42 bosons on Haldane's sphere at 2l = 11 with V₀ repulsion

N = 42 bosons share the 12 orbitals of one Landau level on a sphere, a finite shell with l = 11/2. That is one flux quantum below the value 2l = (1/3) N − 2 of the Read–Rezayi ν = 3 state. With n_m the number of pairs of angular momentum 2l − m (m even), and Haldane's pseudopotentials V_m as coefficients,
H = n₀.
Bound the ground-state energy E.

Bounds are rounded outwards (lower ones down, upper ones up), and the certificate's constant down. Gaps come from the printed numbers.

The 6 numbers n_m ≥ 0 sum to 861. Spread evenly over the pair states they give 253.88, the mean energy of all 7.6×10¹⁰ states. The occupations 6 0 0 0 21 0 0 0 0 0 15 0 of the L_z orbitals give E ≤ 160.05. An unrestricted condensate (60 ms) gives E ≤ 165.31. Gaps to the best upper bound are given as shares of the 93.83 gained below that mean.

Minimizing ⟨H⟩ over mean n_m, under conditions that every state obeys, bounds E from below. The rank-k density multipole has the square G_k = 42 + 2 Σ R_k(m) n_m ≥ 0, where the 6j symbol in R_k(m) = 12(−1)^m{11/2 11/2 11−m; 11/2 11/2 k} makes it a polynomial in x = (11 − m)(12 − m)/71.5 − 1: R₁ = x, R₂ = (429 x² + 6 x − 143)/280.
The G_k with k ≤ 1 leave the bound at the trivial 0.
With G₁ and G₂ alone, the minimum 39.38 has n₀ = 512/13, n₂ = 604.75 and n₁₀ ≈ 216.87, where R₂ ≈ 0.604, −0.403, 0.916 and G₁ = G₂ = 0. Dually, with rounded multipliers, every V_m ≥ 0.0765 + 0.6548 R₁ + 0.6111 R₂, and Σ R_k n_m ≥ −21, so E ≥ 861·0.0765 − 21·1.2659 ≥ 39.28.
With G₁, …, G₃ alone, the minimum 129.56 has n₀ ≈ 129.567, n₂ ≈ 381.86, n₆ ≈ 244.15 and n₈ ≈ 105.42, where R₃ ≈ 0.363, −0.393, 0.408, −0.167 and G₁ = G₂ = G₃ = 0. Dually, again with rounded multipliers, every V_m ≥ 0.1812 + 0.4910 R₁ + 0.5095 R₂ + 0.2629 R₃, so E ≥ 861·0.1812 − 21·1.2634 ≥ 129.48.
With G₁, …, G₄ alone, the minimum 133.66 has n₀ ≈ 133.66, n₂ ≈ 363.54, n₄ ≈ 16.74, n₆ ≈ 288.10 and n₁₀ ≈ 58.96, where R₄ ≈ 0.181, 0.055, 0.276, −0.390, 0.720 and G₁ = G₂ = G₃ = G₄ = 0.
Each row gives the bound, and the multipole that its minimum violates most, both from unrounded n_m.
conditions | E ≥ | gap | worst multipole | time
G_k, k ≤ 1 | 0.00 | 171% | G₂ = −693 | <1 ms
G_k, k ≤ 2 | 39.38 | 129% | G₃ = −765 | <1 ms
G_k, k ≤ 3 | 129.56 | 32% | G₄ = −96 | <1 ms
G_k, k ≤ 4 | 133.66 | 28% | all ≥ 0 | <1 ms

A rounded certificate for the full linear program subtracts
0.2302 G₁ + 0.2376 G₂ + 0.1564 G₃ + 0.0584 G₄
from H, leaving the constant −28.66920 and pair energies ≥ 0.18837. So E ≥ 861·0.18837 − 28.66920 ≥ 133.51. The best trial state's excess of 26.54 over that sits, by unrounded values, in G₂ (31%), G₃ (27%), G₁ (24%), G₄ (11%) and n₈ (7%). The unrounded certificate, which isn't printed, proves the stronger 133.66.

In all, 133.66 ≤ E ≤ 160.05, with the lower bound from the unrounded certificate.

The mean n_m at each optimum, and the structure factor from all the unrounded n_m (uncertified):
m | x | spread evenly | linear program | best trial
0 | 0.85 | 253.88 | 133.66 | 160.04
2 | 0.26 | 209.73 | 363.54 | 307.29
4 | −0.22 | 165.58 | 16.74 | 113.60
6 | −0.58 | 121.42 | 288.10 | 144.64
8 | −0.83 | 77.27 | 0 | 128.51
10 | −0.97 | 33.12 | 58.96 | 6.92
G_k/42 for k = 1, …, 11, linear program: 0, 0, 0, 0, 6.58, 13.49, 0.46, 0.44, 7.54, 4.15, 4.41.
Best trial: 0.65, 0.83, 1.08, 1.16, 8.08, 5.21, 5.23, 3.50, 2.84, 6.10, 4.05.

Adding ⟨H⟩ ≤ 160.05 and extremizing each quantity proves that every ground state has 216.70 ≤ ⟨n₂⟩ ≤ 386.37, ⟨G₅⟩ ≤ 423.26 and G₁ ≤ 114.7. As L(L + 1) = 35.75 G₁, its angular momentum is L ≤ 63, out of a possible 231.